Closed-form bounds for a C₂₁H₁₅ radical with four hexagons in the Hubbard model

The molecule is C₂₁H₁₅, with the SMILES [CH2]c1ccc2ccc3ccccc3c2c1-c1ccccc1. Its 21 carbons, numbered in that order, have one π orbital each, and the 24 bonds are 1–2–…–21, 2–15, 5–14, 8–13 and 16–21. The Hamiltonian is H = −t Σ hᵢⱼ + U Σ nᵢ↑nᵢ↓, where hᵢⱼ = Σσ (c†ᵢσ cⱼσ + h.c.) hops along a bond. Here t = 1 and U = 6, so energies are in units of t.

We bracket E₀, the lowest energy of this finite lattice model with 21 π electrons, from the bond graph and its spectrum. Working figures are rounded, while bounds come from interval arithmetic.

Bounds are rounded outwards (lower ones down, upper ones up), and working figures to the nearest. Gaps and percentages come from the printed bounds, and a percentage after “at least” is rounded down.

The graph is bipartite, with the 11 atoms 1, 3, 5, 7, 9, 11, 13, 15, 17, 19 and 21 on one sublattice and 10 on the other, so by Lieb's theorem the ground state has spin 1/2. Its adjacency matrix A has one zero eigenvalue, and the others are ±x, where y = x² solves y¹⁰ − 24y⁹ + 242y⁸ − … + 223 = 0. So x = 2.51453, 2.16613, 1.93700, 1.62253, 1.37672, 1.27821, 1.06784, 1, 0.70699 and 0.65663. Dropping the repulsion gives E₀ ≥ −2Σx ≥ −28.654.

Langer and Mattis's bound splits H − 31.5 by spin, into two copies of Tσ + 1.5Σsᵢ(nᵢσ − ½), where Tσ is one spin's hopping and sᵢ = 2nᵢ,−σ − 1 = ±1 is conserved. With s the diagonal matrix of those signs, each is at least −½tr√(A² + 2.25 − 1.5(As + sA)). Changing sign on one sublattice reverses only the last term, so by concavity it can be dropped:
E₀ ≥ 31.5 − tr√(A² + 2.25) ≈ 31.5 − 2(2.9279 + 2.6348 + 2.4499 + 2.2097 + 2.0360 + 1.9707 + 1.8413 + 1.8028 + 1.6583 + 1.6374) − 1.5 = −12.3376, and the certified bound is E₀ ≥ −12.338.

Counting closed walks avoids the eigenvalues. From tr A² = 48, Jensen's inequality gives E₀ ≥ 31.5 − 21√(16/7 + 2.25) ≥ −13.225. The graph has 24 bonds, 34 two-bond paths, 49 three-bond paths, seven three-armed stars and four 6-cycles, so tr A⁴ = 2×24 + 4×34 = 184 and tr A⁶ = 2×24 + 12×34 + 6×49 + 12×7 + 12×4 = 882. The Gauss rule with these moments of y = x² has nodes at the roots of 156y² − 969y + 848, 1.054 and 5.158, with weights 14.697 and 6.303. It can only overestimate √(y + 2.25), whose fourth derivative is negative, so E₀ ≥ −12.370, which recovers 96% of the 0.887 that Jensen lost.

For upper bounds, let the two spins fill the negative levels of −A with opposite staggered potentials ±Δ. At Δ = 2.6, with ω = √(x² + Δ²), each eigenvalue ±x contributes −x²/ω to the hopping energy and Δ/ω to the total staggered moment.

x | eigenvalues | ω | x²/ω | Δ/ω
2.51453 | 2 | 3.6170 | 1.7481 | 0.7188
2.16613 | 2 | 3.3841 | 1.3865 | 0.7683
1.93700 | 2 | 3.2422 | 1.1572 | 0.8019
1.62253 | 2 | 3.0647 | 0.8590 | 0.8484
1.37672 | 2 | 2.9420 | 0.6442 | 0.8838
1.27821 | 2 | 2.8972 | 0.5639 | 0.8974
1.06784 | 2 | 2.8107 | 0.4057 | 0.9250
1.00000 | 2 | 2.7857 | 0.3590 | 0.9333
0.70699 | 2 | 2.6944 | 0.1855 | 0.9650
0.65663 | 2 | 2.6816 | 0.1608 | 0.9696
0.00000 | 1 | 2.6000 | 0.0000 | 1.0000

The hopping energy is −14.9398, and the moment per atom is m = 0.87729. Each atom's double occupancy is (1 − mᵢ²)/4, and uneven moments only lower the total, so this spin-density wave's repulsion is at most 31.5(1 − m²) ≈ 7.2564, and E₀ ≤ −7.683. A self-consistent unrestricted determinant reaches −7.704, with |n↑ − n↓| = 0.95 (1), 0.89 (3, 4, 6, 7, 9, 10, 11, 12, 17, 18, 19, 20, 21), 0.85 (14, 15) and 0.84 (2, 5, 8, 13, 16) on the atoms in brackets.

A product of singlets puts the six-electron ground state on the hexagons {2, 3, 4, 5, 14, 15}, {8, 9, 10, 11, 12, 13} and {16, 17, 18, 19, 20, 21} (at most −2.6485 each) and the two-electron one on 6–7 (3 − √13 = −0.6056), and leaves one electron on atom 1. The other five bonds average to zero, so E₀ ≤ −8.551.

With the product of singlets, −12.338 ≤ E₀ ≤ −8.551, a gap of 44% of that state's binding energy from separate atoms. A matrix-product state of bond dimension 200 reaches −9.778, so at least 32% of that gap is on the upper side. The ground state is also a trial state at any other U′, with energy E₀ + (U′ − 6)D, where D = Σ⟨nᵢ↑nᵢ↓⟩. Langer and Mattis's bound is −19.143 at U′ = 2.5 and −6.612 at U′ = 13.5, so (−6.612 + 9.778)/7.5 ≤ D ≤ (−9.778 + 19.143)/3.5. The mean double occupancy D/21 therefore lies between 0.020 and 0.128.